Twelve s and d bosons between the U(5), O(6) and SU(3) limits: the lowest L = 2 level

In the interacting boson model of a nucleus, twelve bosons occupy one s and five d states. With n_d the number of d bosons, d̃_m = (−1)^m d_(−m) and T_k = [d† × d̃] coupled to rank k,
H = 95 n_d − Q·Q − n_d², Q = d†s + s†d̃ − 0.6 (√7/2) T₂,
in units of the quadrupole strength. Bound E, the lowest energy with angular momentum L = 2.

After allowing for any numerical error, bounds are rounded outwards (lower ones down, upper ones up), and gaps come from the printed numbers. In the pair matrices, diagonal elements are rounded down, and the others away from zero.

Q = 0.4 Q′ + 0.6 Q″ mixes generators of O(6) and SU(3), so Q·Q = 0.4 Q′·Q′ + 0.6 Q″·Q″ − 0.42 T₂·T₂. In the labels σ of O(6) and τ of O(5), Q′·Q′ = σ(σ + 4) − τ(τ + 3), while Q″·Q″ = C/2 − 3L(L + 1)/8 with the SU(3) Casimir C = λ² + μ² + λμ + 3λ + 3μ, and T₂·T₂ = [4n_d(n_d + 5) − 4τ(τ + 3) + L(L + 1)]/14. So at L = 2, H = f − 0.4 σ(σ + 4) − 0.3 C, with f = 95.6 n_d − 0.88 n_d² + 0.28 τ(τ + 3) + 1.53, and E is at least the sum of the parts' minima. This L allows τ = 1, 2, 4, 5, 7, … with n_d = τ, τ + 2, …, and f is least at n_d = 1, τ = 1. With σ ≤ 12 and C ≤ 24·27 (at λ = 24, μ = 0), E ≥ 97.37 − 76.8 − 194.4 ≥ −173.83. The first two parts both conserve τ, and together are tridiagonal in n_d, since σ(σ + 4) = 12·16 − P†P with P = d̃·d̃ − s². At τ = 1 the diagonal is (64.57, 239.13, 413.05, 586.33, 758.97, 930.97) and the off-diagonal −0.4·(√1540, √2592, √2772, √2080, √900), with no eigenvalue below 63.16. Next, τ = 2 has none below 149.72, τ = 4 none below 321.95 and τ = 5 none below 407.57, nor do the remaining τ. So E ≥ 63.16 − 194.4 ≥ −131.24.

H is also a sum over 66 pairs, once one-body terms are shared among 11 partners. On the pair states (s², d²) of spin 0, (sd, d²) of spin 2 and d² of spin 4, the pair Hamiltonian, rounded so that its lowest eigenvalues can only fall, is [−0.9091, −4.4722; −4.4722, 13.5345], [5.9427, 2.245; 2.245, 15.0645] and 14.4345, with lowest eigenvalues ≥ −2.1818, 5.4201 and 14.4345. So E ≥ 66·(−2.1818) ≥ −144.00. Fixing ⟨L·L⟩ = 6 gives −88.15. That optimum is no state, since its unrounded moments give ⟨|d†s − s†d̃|²⟩ ≈ −16 and ⟨T₃·T₃⟩ ≈ −1.9.

Squares of one-body operators can't be negative, so they can be subtracted from H first, as can any multiple of L·L − 6, which vanishes in this sector. The best choice, rounded, is O₁†·O₁ + 1.59 (L·L − 6), with O₁ = −0.3 d†s + 2.3 s†d̃ + 0.2 (√7/2) T₂. The pair matrices become [−0.8464, −1.3864; −1.3864, 29.91], [−0.6882, 1.4967; 1.4967, 22.07] and −0.89, with lowest eigenvalues ≥ −0.9088, −0.7863 and −0.89. So E ≥ 66·(−0.9088) ≥ −59.99. Unrounded, the bound is −59.35. Reoptimized, it falls to −76.48 without the squares of rank 2, while any other one kind can be left out to these digits.

The lowest L = 2 states of the three symmetry limits, and diagonalization (339 states), give upper bounds. The relaxations' moments are uncertified.
source | bound on E | ⟨n_d⟩ | ⟨n_d²⟩ | ⟨Q·Q⟩
U(5) vibrator | ≤ 15.38 | 1.00 | 1.00 | 78.63
O(6) γ-soft rotor | ≤ 268.54 | 5.23 | 30.62 | 197.77
SU(3) rotor | ≤ 422.96 | 7.70 | 62.08 | 246.05
diagonalization | ≤ 4.23 | 1.15 | 1.61 | 103.57
with squares (30 ms) | ≥ −59.35 | 0.23 | 1.70 | 79.66
pairs and L·L (20 ms) | ≥ −88.15 | 0.55 | 6.62 | 133.97
So −59.35 ≤ E ≤ 4.23, with the lower bound from the unrounded squares, which aren't printed. Relative to the quadrupole energy 103.57, the gaps are 172% for the separate Casimirs, 131% for the tridiagonal bound, 89% for pairs with ⟨L·L⟩ fixed and 61% with squares. Those last two fix only the mean of L·L, and mixing 1/100 of the true L = 24 level into the L = 0 one meets that at the energy (1/100)·952.68 + (99/100)·(−68.77) ≈ −58.56, which no positivity condition could exclude.

Two lower bounds and the upper bound, for even L up to 8:
L | tridiagonal | with squares | E ≤
0 | −219.61 | −68.85 | −68.77
2 | −131.24 | −59.35 | 4.23
4 | −41.11 | −37.03 | 79.13
6 | 50.77 | −1.90 | 156.22
8 | 144.38 | 46.13 | 235.61
E(2) − E(0) lies between 9.42 and 73.08, and the ratio [E(4) − E(0)]/[E(2) − E(0)] between 0.43 and 15.71.